A two-dimensional donor in a disc with a magnetic field: Temple and Lehmann bounds

In effective atomic units, H = ½(−i∇ + A)² − 1/r acts in the 2D continuum region r < 4, with ψ = 0 at r = 4. The vector potential A_φ = 0.125r describes a uniform field B = 0.25. States go as e^(imφ). Enclose E, the lowest level with m = −2. Levels are counted within that sector.

Bounds, including intermediate ones, are rounded outwards (lower ones down, upper ones up). Gaps and percentages come from the printed numbers.

If E < ρ ≤ E₂, the second level, then (H − E)(H − ρ) ≥ 0. That gives Temple's E ≥ ⟨H⟩ − variance/(ρ − ⟨H⟩) whenever ⟨H⟩ < ρ. Here ½(m/r + A_φ)² = 2/r² − 0.25 + 0.0078125r². The terms −0.25 + 0.0078125r² are at least −0.25. Removing the wall at r = 4 lowers every level, to the Coulomb level n = 2 + 3/2 = 7/2, so E₂ ≥ −1²/(2·3.5²) − 0.25 ≥ −0.2909. A share 0.19 of the kinetic energy holds −1/r above its level n = 5/2, −0.08/0.19. The other 0.81 sees the empty cavity, whose second level exceeds 2.214, so E₂ ≥ 0.81·2.214 − 0.08/0.19 − 0.25 ≥ 1.122. The tangent 1/r ≤ (7/8)/r² + 2/7 turns the empty cavity's Bessel order 2 into 3/2. That function's second positive zero exceeds 7.725, so E₂ ≥ 7.725²/32 − 2/7 − 0.25 ≥ 1.329. Rounding down, take ρ = 1.3.

Put r = 4x and write the radial function as r² f(x). On 0 < x < 1,
  Hf = [−x f″ − 5f′ − (8 + 8x − 4x³)f]/(32x).
The measure is x⁵ dx, and f needs f(1) = 0. The first three basis functions are
  f₁ = 1 − x,  Hf₁ = −(3/32)/x + (1/4)x + (1/8)x² − (1/8)x³
  f₂ = x − x²,  Hf₂ = −(5/32)/x + 1/8 + (1/4)x² + (1/8)x³ − (1/8)x⁴
  f₃ = x² − x³,  Hf₃ = −3/8 + (13/32)x + (1/4)x³ + (1/8)x⁴ − (1/8)x⁵
i, j | ⟨fᵢ, fⱼ⟩ | ⟨fᵢ, Hfⱼ⟩ | ⟨Hfᵢ, Hfⱼ⟩
1, 1 | 1/168 | 17/10080 | 35437/14192640
1, 2 | 1/252 | 331/221760 | 38873/12300288
2, 2 | 1/360 | 41/27720 | 251507/61501440
1, 3 | 1/360 | 1147/887040 | 329999/92252160
2, 3 | 1/495 | 15733/11531520 | 86651/18450432
3, 3 | 1/660 | 947/720720 | 32203/5857280

Alone, f₁ has ⟨H⟩ = 17/60 ≈ 0.283 and variance 0.3392. Subtracting 0.3392/1.017 ≈ 0.334 gives E ≥ −0.051.
The 2×2 secular equation 38720ε² − 80784ε + 13111 = 0 has roots 0.17738 and 1.9090 (rounded up), so E ≤ 0.17738. Lehmann's vector, which maximizes the Temple bound, is near
  f = 11f₁ − 8f₂ = 11 − 19x + 8x²,
  Hf = (7/32)/x − 1 + (11/4)x − (5/8)x² − (19/8)x³ + x⁴,
with ⟨H⟩ = 3995/22132 ≈ 0.18051 and variance 0.005623. Subtracting 0.005623/1.119 ≈ 0.00503 gives E ≥ 0.17548.
The 3×3 secular equation ε³ − 6.34959ε² + 7.99022ε − 1.21853 ≈ 0 has roots 0.17660, 1.4659 and 4.7072 (rounded up), so E ≤ 0.17660. Lehmann's vector is near
  f = 15f₁ − 16f₂ + 4f₃ = 15 − 31x + 20x² − 4x³,
  Hf = (35/32)/x − 7/2 + (43/8)x − (17/8)x² − (23/8)x³ + (5/2)x⁴ − ½x⁵,
with ⟨H⟩ = 15572/88153 ≈ 0.176647 and variance 7.402e-4. Subtracting 7.402e-4/1.123 ≈ 0.000659 gives E ≥ 0.175988.

More polynomials close the gap, which is given relative to Δ = E₂ − E ≈ 1.28:
functions | Ritz upper | Temple with Ritz's vector | Lehmann lower | gap/Δ | seconds
1 | 0.29 | −0.06 | −0.06 | 0.27 | 0.001
2 | 0.1774 | 0.1683 | 0.1755 | 0.0015 | 0.002
3 | 0.17660 | 0.17549 | 0.17601 | 4.6e-4 | 0.003
4 | 0.176477 | 0.176393 | 0.176448 | 2.3e-5 | 0.005
6 | 0.176473297 | 0.176473162 | 0.176473239 | 4.5e-8 | 0.007

The lower bound that each floor gives, with three functions (the last is min Hψ/ψ for a polynomial with one node):
floor | ρ | Lehmann
free atom | −0.2909 | no bound
shared kinetic energy | 1.122 | 0.175879
inverse-square tangent | 1.329 | 0.176031
local energy | 1.45 | 0.176127
At ρ = 1.3, raising the lower bound from 0.17601 to 0.176473239 closes 79% of the 3-function gap.

Local-energy bounds on the same level with ∂ψ/∂r = −σψ at r = 4:
σ | lower | upper
0 | −0.2107 | −0.2106
0.2 | −0.1477 | −0.1476
2 | 0.0614 | 0.0615
∞ (ψ = 0) | 0.1764 | 0.1765
The level crosses zero between σ = 0.2 and 2.